Heat-bath dynamics of sequences of 4 letters with forbidden neighbours

Each site of an infinite chain holds one of a, b, c, d. There may be no string bc, bd, cb, cc, db or dd. All allowed configurations have equal weight. At rate 1 each site is redrawn given all the others. Bound the generator's gap Δ in equilibrium.

All bounds are rounded outwards (lower ones down, upper ones up). The percentage width comes from the printed bounds, as does the percentage after “at least”, which is rounded down.

Minus the generator is H = Σhᵢ, with projectors hᵢ = 1 − (conditional average over site i). In each context, with a dot for that site, the odds of a:b:c:d are
1:1:1:1 in a·a
1:1:0:0 in a·b b·a b·b
1:0:0:1 in a·c c·a c·c
1:0:1:0 in a·d d·a d·d
Elsewhere its value is forced.
The moves connect all fillings of 2 or more sites, so only constants are invariant.

Path coupling gives Δ ≥ κ if a one-site difference between two copies always heals faster, by κ, than it spreads. The same update rule extends to forbidden configurations, so the copies may pass through those. The difference heals at rate 1, and spreads at the total variation by which it shifts a neighbour's law. When the site beyond is a, b, c, d, that is:
difference | either side | worst total
a/b | 1/2, 0, 1/2, 1/2 | 1
a/c | 1/2, 1/2, 0, 1/2 | 1
a/d | 1/2, 1/2, 1/2, 0 | 1
b/c | 1/2, 1/2, 1/2, 0 | 1
b/d | 1/2, 1/2, 0, 1/2 | 1
c/d | 1/2, 0, 1/2, 1/2 | 1
So κ = 1 − 1 = 0, which fails.

H² is H plus anticommutators, and only nearby ones can be negative. They obey {hᵢ,hⱼ} ≥ −c(hᵢ + hⱼ), with c the largest canonical correlation below 1 between the two sites, given the rest. The leading cases, one for each nonzero value:
context | joint weights | c²
a··a | [[1,1,1,1], [1,1,0,0], [1,0,0,1], [1,0,1,0]] | (16x − 1)(4x − 1)² = 0, x = 1/4
So c ≤ 1/2: H² ≥ (1 − 2c)H just fails.

The transfer matrix on a, b, c, d is [[1,1,1,1], [1,1,0,0], [1,0,0,1], [1,0,1,0]]. From (x + 1)(x − 1)(x² − 2x − 2) = 0 its top eigenvalue is 1 + √3, with eigenvector (1, 0.5774, 0.5774, 0.5774). Unrounded, these give P(aa) = 0.183, P(ab) = 0.106, P(ac) = 0.106, P(ad) = 0.106, P(ba) = 0.106, P(bb) = 0.0610, P(ca) = 0.106, P(cd) = 0.0610, P(da) = 0.106, P(dc) = 0.0610, which add up to 1 before rounding.

Upper bounds. A test function Σₓe^(ikx)uₓ gives Δ ≤ f/S, its Dirichlet form over its variance, per site. Below, [w] is 1 where the string w occurs and 0 elsewhere. For u = [c] − [d] at k = π, f sums probability × rate × |change|² over one direction of each move that contributes: a(c→a)a 0.0670 × 1/4 × 1; a(c→a)d 0.0387 × 1/2 × 1; a(c→b)a 0.0670 × 1/4 × 1; a(d→a)a 0.0670 × 1/4 × 1; a(d→a)c 0.0387 × 1/2 × 1; a(d→b)a 0.0670 × 1/4 × 1; a(d→c)a 0.0670 × 1/4 × 4; c(d→a) 0.0610 × 1/2 × 1; d(c→a) 0.0610 × 1/2 × 1. S is the Fourier sum of the covariances at all distances, and both come from unrounded values. The best few distinct bounds from each length of string, with k the best multiple of π/2 or π/3 for each u:
u | mean | covariance at distance 0, 1, … | k | S | f | Δ ≤
[b] | 0.167 | 0.139, 0.0332, 0.0169 | 0 | 0.2554 | 0.1001 | 0.392
[c] | 0.167 | 0.139, −0.0278, 0.0169 | π | 0.2406 | 0.1001 | 0.417
[b] − [c] | 0 | 0.333, 0.0610, 0.0447 | 0 | 0.5774 | 0.2337 | 0.405
[c] − [d] | 0 | 0.333, −0.122, 0.0447 | π | 0.718 | 0.234 | 0.326
[bb] | 0.0610 | 0.0573, 0.0186, 0.00445 | 0 | 0.1101 | 0.08333 | 0.757
[cd] | 0.0610 | 0.0573, −0.00372, 0.00445 | π | 0.0769 | 0.0610 | 0.794
Optimizing u on 2, 3, 4, 5 sites (6, 18, 48, 132 parameters, 0.08 s) gives Δ ≤ 0.326, 0.3068, 0.3061, 0.3060 at k = 0.

Lower bounds. Let εₘ be the least nonzero level of m consecutive terms with the worst fixed boundary. Terms more than 1 apart commute, so their products are ≥ 0, and ‖h‖ ≤ 1. Squaring the block and adding its translates, as Knabe did, then gives Δ ≥ (mεₘ − 1)/(m − 1). Gosset and Mozgunov's weights j(m + 1 − j) on the terms give (35/32)(ε₅ − 1/7) at m = 5. A semidefinite program also finds a γ for which H² − γH splits into positive m-term pieces and positive distant products, so Δ ≥ γ.
m | largest matrix | εₘ ≥ | that boundary | Knabe | Gosset–Mozgunov | unknowns in the program | γ | seconds
2 | 10 | 1/2 | a…a | none | none | 15 | none | 0.03
3 | 28 | 0.4149 | a…a | 0.122 | 0.159 | 171 | 0.244 | 0.1
4 | 76 | 0.3797 | a…a | 0.172 | 0.213 | 1449 | 0.2998 | 1
5 | 208 | 0.3555 | b…b | 0.194 | 0.232 | – | not run | 0.08

So 0.2998 ≤ Δ ≤ 0.3060, a width of 2.0% of the upper bound. The level ε₅ exceeds Δ by at least 16%.